Branching on symmetry in a 2-RDM bound: 8 electrons in 6 orbitals of Ni(SH)₂ with its S4–H5 bond stretched to 1.55 Å

Ni(SH)₂, linear at the metal, with its S4–H5 bond stretched from 1.34 to 1.55 Å. It lies in the xy plane. We keep 8 electrons in 6 atom-centred combinations of RHF/def2-SVP orbitals, and freeze the other 54. They are 1 = dxz(Ni), 2 = sp(S4), 3 = sp(S4→H5), 4 = s(H5), 5 = pz(S4), 6 = dyz(Ni).

H = Σ h_pq E_pq + ½ Σ (pq|rs)(E_pq E_rs − δ_qr E_ps), where E_pq = a_p†a_q + b_p†b_q, and a and b annihilate up and down electrons. Our bounds are for this finite model, defined by these rounded integrals, with h_pq = h_qp, (pq|rs) = (qp|rs) = (rs|pq) and all others zero. All energies are in millihartree.
h11 = −3050, h22 = −3100, h33 = −3001, h44 = −2378, h55 = −2801, h66 = −2983, h15 = −1, h16 = 1, h23 = −184, h24 = −76, h34 = −241, h56 = 14
(11|11) = 1024, (11|22) = 203, (11|33) = 229, (11|44) = 181, (11|55) = 238, (11|66) = 900, (22|22) = 573, (22|33) = 455, (22|44) = 274, (22|55) = 436, (22|66) = 204, (33|33) = 561, (33|44) = 384, (33|55) = 436, (33|66) = 231, (44|44) = 751, (44|55) = 287, (44|66) = 180, (55|55) = 453, (55|66) = 241, (66|66) = 928
(16|16) = 37, (23|23) = 62, (24|24) = 5, (25|25) = 69, (34|34) = 13, (35|35) = 35, (45|45) = 2, (56|56) = 3
(11|23) = −11, (11|24) = 2, (11|34) = −1, (11|56) = 24, (22|15) = −1, (22|16) = 1, (22|24) = 13, (22|34) = −15, (33|15) = 1, (33|16) = −1, (33|23) = 53, (33|24) = 2, (33|34) = 13, (33|56) = −2, (44|15) = 1, (44|16) = −1, (44|23) = 49, (44|24) = −27, (44|34) = 18, (44|56) = −2, (55|23) = 16, (55|24) = 4, (55|34) = −4, (55|56) = −4, (66|23) = −11, (66|24) = 2, (66|34) = −1, (66|56) = 25
(13|25) = 1, (15|16) = 2, (15|23) = 1, (16|23) = −1, (23|24) = −11, (23|34) = 12, (23|56) = 1, (24|34) = −1, (25|26) = 2, (25|35) = 19, (25|36) = 1, (25|45) = 2, (26|35) = 1

We want a narrow window on the energy E of the lowest singlet. Does symmetry help more than further positivity conditions? The variational 2-RDM (two-electron reduced density matrix) lower bound, or bootstrap, is a semidefinite program. Its unknowns are the one- and two-body moments (expectation values), and it minimizes ⟨H⟩ under conditions that the true state meets. The moments that it finds, the minimizer, need not be those of any state. They can be taken real, and averaged over spin rotations and the changes of orbitals' signs that leave H unchanged. We start with the sum rules ⟨N⟩ = 8, ⟨E_pq N⟩ = 8⟨E_pq⟩ and ⟨S²⟩ = 0, and with ⟨O†O⟩ ≥ 0 for every O that removes two electrons (the P condition), adds two (Q) or moves one (G). Our plan from the start is to branch on a symmetry. In the first step we compare that with some cheap conditions, and then we set a target for the gap. At each later step we try further conditions, going on to larger ones, up to a limit, if none gains much. We shortlist them by their results, and from that list keep the cheapest that meets the target, or else the cheapest that gains at least three quarters as much as the best.

For orbital 1, say, α1 = a1†a1, β1 = b1†b1, α1′ = 1 − α1, n1 = E11, m1 = 2 − n1, q1 = n1 − 1, S1 is its spin, and z1, s1 and d1 project on zero, single and double occupation. A configuration lists the number of electrons in each orbital. The upper bound comes from a trial state, here the lowest singlet eigenvector, at −14277.444. Its main configurations, with their weights rounded down, are 221120 48.9%, 222020 16.9%, 220220 11.7%, 021122 9.0%, 221111 4.6%, 022022 3.0%. Numbers are computed in floating point unless they are called proved. Proved bounds are rounded outwards. Unproved energies and gains can be off by 1 in their last digit, as we round them so that they add up. Working uses the printed numbers, an expectation value given without working uses the unrounded moments, and a 0 may be a small number rounded.

Step 1. P, Q and G give −14281.071, which leaves a gap of 3.627. We show a few of the moments, rounded, in units of 10⁻⁴. We mostly pick ones that differ a lot from the trial state's, or that a test below depends on.
moment | meaning | trial state | minimizer
m5 | holes in pz(S4) | 760 | 1436
n6 | electrons in dyz(Ni) | 3653 | 4680
m1n6 | holes in dxz(Ni) times electrons in dyz(Ni) | 5772 | 6473
S1·S4 | spin correlation of dxz(Ni) and s(H5) | 0 | −169
S5·S6 | spin correlation of pz(S4) and dyz(Ni) | −558 | −1026
E32 | an electron from sp(S4) to sp(S4→H5) | 172 | 255
E65 | an electron from pz(S4) to dyz(Ni) | −3486 | −3736
Against the trial state, the minimizer changes the terms of H that move no electrons by −8.45. Among the others, it saves most on moving an electron from sp(S4) to sp(S4→H5) (−2.08), then an electron from pz(S4) to dyz(Ni) (−1.75).

To find the numbered tests, we scan thousands of simple inequalities at the minimizer, and pick a few that it breaks, favouring short ones with a large estimated gain.

(1) An odd number of electrons in dxz(Ni), pz(S4) and dyz(Ni) leaves a net spin. With Y = m1 − m5 − n6 + 1 and T = S1 + S5 + S6, Y + 2Tz is odd, so its square is at least 1, and averaging over rotations gives 3Y² + 4T² ≥ 3.
⟨Y²⟩ = ⟨1 + 3 m1 − m5 − n6 + 2 z1 + 2 z5 + 2 d6 − 2 m1m5 − 2 m1n6 + 2 m5n6⟩ = 10000 + 3(3246) − 1436 − 4680 + 2(1362) + 2(11) + 2(1631) − 2(431) − 2(6473) + 2(1504) = 8830
⟨T²⟩ = ⟨¾ s1 + ¾ s5 + ¾ s6 + 2 S1·S5 + 2 S1·S6 + 2 S5·S6⟩ = ¾(521) + ¾(1415) + ¾(1418) + 2(−144) + 2(−13) + 2(−1026) = 149.5
⟨3Y² + 4T² − 3⟩ = 3(8830) + 4(149.5) − 30000 = −2912, which is impossible. The trial state gives 112.

Erdahl's T1 condition is ⟨O†O + OO†⟩ ≥ 0 for any sum O of products of three annihilators. The three-body terms cancel. T2 is like T1, but for products of a creator followed by two annihilators. Three sets in braces give the orbitals for each of O's three factors. Doublet or quartet limits O to that spin. We can ask that a few orbitals have a positive reduced density matrix, with only the electron numbers and spins that the other orbitals can complete. Its higher moments are new unknowns, shared with any other condition on those orbitals.
A condition's cost is its number of Lagrange multipliers: one for an equation or inequality, and r(r + 1)/2 for each spin block with r rows, which makes 2034 for P, Q and G. Its least eigenvalue is that of its matrix at the current minimizer, in the moments' units, with a row for each distinct product of operators. Its gain is the rise in the bound when we add it and solve again. A density matrix has a row for each allowed state. Higher moments are chosen to make the least eigenvalue as large as possible, even where kept conditions share them.
To search for good orbitals for a type of condition, we estimate the gains of many choices, solve with up to three of the most promising, and list the best. Other candidates may just take the orbitals of a numbered test. In all we solve with 7 conditions, and list 6.
condition | cost | least eigenvalue | gain
(1) alone | 1 | – | 2.408
quartet T2 on {5}†{1,5,6}{3,5,6} | 21 | −123 | 2.536
T1 on {5}{3,4}{2,3,4} | 42 | −134 | 1.655
(1) for every choice of orbitals | 60 | – | 2.445
quartet T1 | 210 | 4.4 | 0.000
density matrices of {1,3,4}, {1,5,6} and {3,4,5} | 273 | −18 | 3.442

Now consider symmetry. Every term of H changes the number of electrons in {1,5,6} by an even amount, so an eigenstate can be taken to have a definite parity there, which is that of the number of singly occupied orbitals.
{1,5,6} is even in the trial state, which requires four inequalities. The minimizer does worst on s1 + s5 − s6 ≥ 0, with ⟨s1 + s5 − s6⟩ = 521 + 1415 − 1418 = 518, which passes this test.

We can add the density matrix of such a set with both parities, or branch: solve once with only its even states and once with only its odd ones, and take the lower of the two bounds.
orbitals | both parities | even | odd | gain
{1,5,6} | −14277.702 | −14277.670 | −14081.288 | 3.401
As planned, we branch on {1,5,6}, which gains less than the best of the conditions above, even though we put a low cap on their cost. The density matrix with both parities already gives 3.369 of that gain. Adding all of T1 instead would gain 2.211 at a cost of 2695. The odd branch is already above the trial state, so only the even one needs more work, and its gap is 0.226. We set a target of 0.03. From now on, a density matrix keeps only the states that can occur in that branch.

Step 2. The unit is now 10⁻⁵.
moment | meaning | trial state | minimizer
m5n6 | holes in pz(S4) times electrons in dyz(Ni) | 7679 | 7906
S3·S5 | spin correlation of sp(S4→H5) and pz(S4) | 151 | 289
S4·S5 | spin correlation of s(H5) and pz(S4) | −156 | −290
E65 | an electron from pz(S4) to dyz(Ni) | −34863 | −35263
E42² | a pair from sp(S4) to s(H5) | −2764 | −2834

(2) An odd number of electrons in dxz(Ni), sp(S4), pz(S4) and dyz(Ni) leaves a net spin. With Y = m1 + m2 + m5 − n6 − 1 and T = S1 − S2 + S5 + S6, Y + 2Tz is odd, so 3Y² + 4T² ≥ 3.
⟨Y²⟩ = ⟨1 − m1 − m2 − m5 + 3 n6 + 2 z1 + 2 z2 + 2 z5 + 2 d6 + 2 m1m2 + 2 m1m5 − 2 m1n6 + 2 m2m5 − 2 m2n6 − 2 m5n6⟩ = 99765
⟨T²⟩ = ⟨¾ s1 + ¾ s2 + ¾ s5 + ¾ s6 − 2 S1·S2 + 2 S1·S5 + 2 S1·S6 − 2 S2·S5 − 2 S2·S6 + 2 S5·S6⟩ = 163
⟨3Y² + 4T² − 3⟩ = 3(99765) + 4(163) − 300000 = −53, which is impossible. The trial state gives 75. Mixing in 53/128 ≈ 41% of the trial state would repair it, so alone it can close at most that much of the gap.

(3) This tests the amplitude for moving a pair from sp(S4) to s(H5) with the T2 operators u = b2†a3a4, v = b5†a2a6 and w = b4†a2a3, writing (u,v) for ⟨u†v + vu†⟩.
(u,u) = ⟨β2′α3α4 + β2α3′α4′⟩ = ⟨¼ − ¼ q3 − ¼ q4 + ¼ m2q3 + ¼ m2q4 + ¼ q3q4 + ⅓ S2·S3 + ⅓ S2·S4 + ⅓ S3·S4⟩ = 88
(v,v) = ⟨α2β5′α6 + α2′β5α6′⟩ = ⟨½ m2 − ¼ m2m5 − ¼ m2n6 + ¼ m5n6 + ⅓ S2·S5 + ⅓ S2·S6 + ⅓ S5·S6⟩ = 197
(w,w) = ⟨α2α3β4′ + α2′α3′β4⟩ = ⟨¼ + ¼ q3 − ¼ q4 − ¼ m2q3 + ¼ m2q4 − ¼ q3q4 + ⅓ S2·S3 + ⅓ S2·S4 + ⅓ S3·S4⟩ = 21967
(u,v) = 0
(u,w) = ⟨a4†b4†b2a2⟩ = ⟨½ E42²⟩ = −1417
(v,w) = ⟨−a6†b4†b5a3⟩ = ⟨−⅙ E43E65 − ⅓ E63E45⟩ = −379
For O = 15u + 2v + w, (O,O) = 225(88) + 4(197) + 21967 + 60(0) + 30(−1417) + 4(−379) = −1471, which is impossible. The trial state gives 683. So alone it can close at most 1471/2154 ≈ 68% of the gap.

Braces limit O to some orbitals.
We solve with 11 conditions, and list 7.
condition | cost | least eigenvalue | gain
(3) alone | 1 | – | 0.017
(2) alone | 1 | – | 0.002
(3) with any coefficients | 6 | −6.2 | 0.018
quartet T2 on {5}†{1,5,6}{3,5,6} | 21 | 3.4 | 0.000
quartet T2 on {2,3,4} | 45 | −7.9 | 0.028
T2 on {2,4}†{4}{2,3,4} | 65 | −5.8 | 0.022
density matrix of {3,4,5,6} | 364 | −4.8 | 0.149
We keep the density matrix of {3,4,5,6}, and the gap falls to 0.077.

Step 3. The unit is now 10⁻⁶.
moment | meaning | trial state | minimizer
z2 | sp(S4) empty | 871 | 942
m1m2 | holes in dxz(Ni) times holes in sp(S4) | 1033 | 2868
m2n6 | holes in sp(S4) times electrons in dyz(Ni) | 1362 | 3312
E65 | an electron from pz(S4) to dyz(Ni) | −348629 | −349421
E32² | a pair from sp(S4) to sp(S4→H5) | −22789 | −23340

(4) This tests the amplitude for moving a pair from sp(S4) to sp(S4→H5) with the T2 operators u = b2†a2a4, v = b2†a3a4, w = b3†a3a4 and x = b3†a2a4.
(u,u) = ⟨α2β2′α4 + α2′β2α4′⟩ = ⟨½ m2 − z2 + ⅔ S2·S4⟩ = 261
(v,v) = ⟨β2′α3α4 + β2α3′α4′⟩ = ⟨¼ − ¼ q3 − ¼ q4 + ¼ m2q3 + ¼ m2q4 + ¼ q3q4 + ⅓ S2·S3 + ⅓ S2·S4 + ⅓ S3·S4⟩ = 947
(w,w) = ⟨α3β3′α4 + α3′β3α4′⟩ = ⟨½ s3 + ⅔ S3·S4⟩ = 305
(x,x) = ⟨α2β3′α4 + α2′β3α4′⟩ = ⟨¼ − ¼ q3 + ¼ q4 + ¼ m2q3 − ¼ m2q4 − ¼ q3q4 + ⅓ S2·S3 + ⅓ S2·S4 + ⅓ S3·S4⟩ = 149225
(u,v) = ⟨−a3†a2 + a3†a2β2′ + a3†a2α4⟩ = ⟨−⅓ E32 + ½ E32m2 + ⅙ E32q4 − ⅙ E42E34⟩ = 448
(u,w) = ⟨−a2†b3†b2a3⟩ = ⟨⅔ S2·S3⟩ = −256
(u,x) = ⟨b3†b2α2′ − b3†b2α4⟩ = ⟨−⅓ E32 + ½ E32m2 − ⅓ E32q4 − ⅙ E42E34⟩ = 6189
(v,w) = ⟨b3†b2 − b3†b2α3 − b3†b2α4⟩ = ⟨⅙ E32 − ½ E32n3 − ⅓ E32q4 − ⅙ E42E34⟩ = −446
(v,x) = ⟨−a3†b3†b2a2⟩ = ⟨−½ E32²⟩ = 11670
(w,x) = ⟨−a3†a2β3 + a3†a2α4⟩ = ⟨⅙ E32 − ½ E32n3 + ⅙ E32q4 − ⅙ E42E34⟩ = −6187
For O = 18u + 13v − 5w − 2x, (O,O) = 324(261) + 169(947) + 25(305) + 4(149225) + 468(448) − 180(−256) − 72(6189) − 130(−446) − 52(11670) + 20(−6187) = −13332, which is impossible. The trial state gives 10831. So alone it can close at most 13332/24163 ≈ 55% of the gap.

T2′ extends T2 by letting each of its two squares add its own single annihilators, on any of the same orbitals, to O. A triangle inequality says that the probabilities of an occupation pattern on three spin orbitals and of its opposite have a nonnegative sum.
We solve with 12 conditions, and list 6.
condition | cost | least eigenvalue | gain
(4) alone | 1 | – | 0.004
T1 on {1,2,3} | 37 | 211200 | 0.000
density matrix of {2,3,4} | 49 | −43 | 0.041
T2 on {2}†{2,3,4}{2,3,4} | 51 | −15 | 0.001
T2′ on {2}†{2,4}{3,4} | 97 | −8.7 | 0.000
all triangle inequalities | 440 | 62 | 0.000
We keep the density matrix of {2,3,4}, and the gap falls to 0.036.

Step 4. The unit is now 10⁻⁵.
moment | meaning | trial state | minimizer
m1m2 | holes in dxz(Ni) times holes in sp(S4) | 103 | 312
m1q4 | holes in dxz(Ni) times excess electrons in s(H5) | −1663 | −1517
m2n6 | holes in sp(S4) times electrons in dyz(Ni) | 136 | 345
E32 | an electron from sp(S4) to sp(S4→H5) | 1721 | 1741
E65 | an electron from pz(S4) to dyz(Ni) | −34863 | −34903
Against the trial state, the minimizer changes the terms of H that move no electrons by +0.061. Among the others, it saves most on moving an electron from sp(S4) to sp(S4→H5) (−0.052), then an electron from pz(S4) to dyz(Ni) (−0.045).

We solve with 7 conditions, and list 4.
condition | cost | least eigenvalue | gain
(4) alone | 1 | – | 0.000
quartet T2 on {1,4,6} | 45 | −0.34 | 0.000
T2′ on {2,3,4}†{1,6}{1,6} | 259 | −34 | 0.004
T2 on {2,3,4}†{1,6}{1,5,6} | 345 | −47 | 0.008
The last addition has cut the gain of (4) from 0.004 to 0.000. We keep T2 on {2,3,4}†{1,6}{1,5,6}, and the gap falls to 0.028.

That meets the target. Without branching, the same additions and the density matrix of {1,5,6} with both parities would leave 0.059. For comparison, the even branch would leave 0.160 with all of T1 at a cost of 2695, or 0.003 with all of T2′ at a cost of 30201.

For the conditions that we kept, the Lagrange multipliers write H as a constant plus terms with nonnegative expectation values (a sum-of-squares certificate, too long to print). Rounding them and the trial state, checking in exact arithmetic and rounding the result outwards proves that the odd branch is at least −14081.288, and that −14277.472 ≤ E ≤ −14277.443.
Evaluating the certificate in the trial state shows where the remaining gap is, rounded so as to add up: 0.006 in Q, 0.009 in G, 0.001 in the density matrix of {1,5,6}, 0.004 in the density matrix of {3,4,5,6}, 0.002 in the density matrix of {2,3,4} and 0.006 in T2 on {2,3,4}†{1,6}{1,5,6}. The other condition has under 0.001.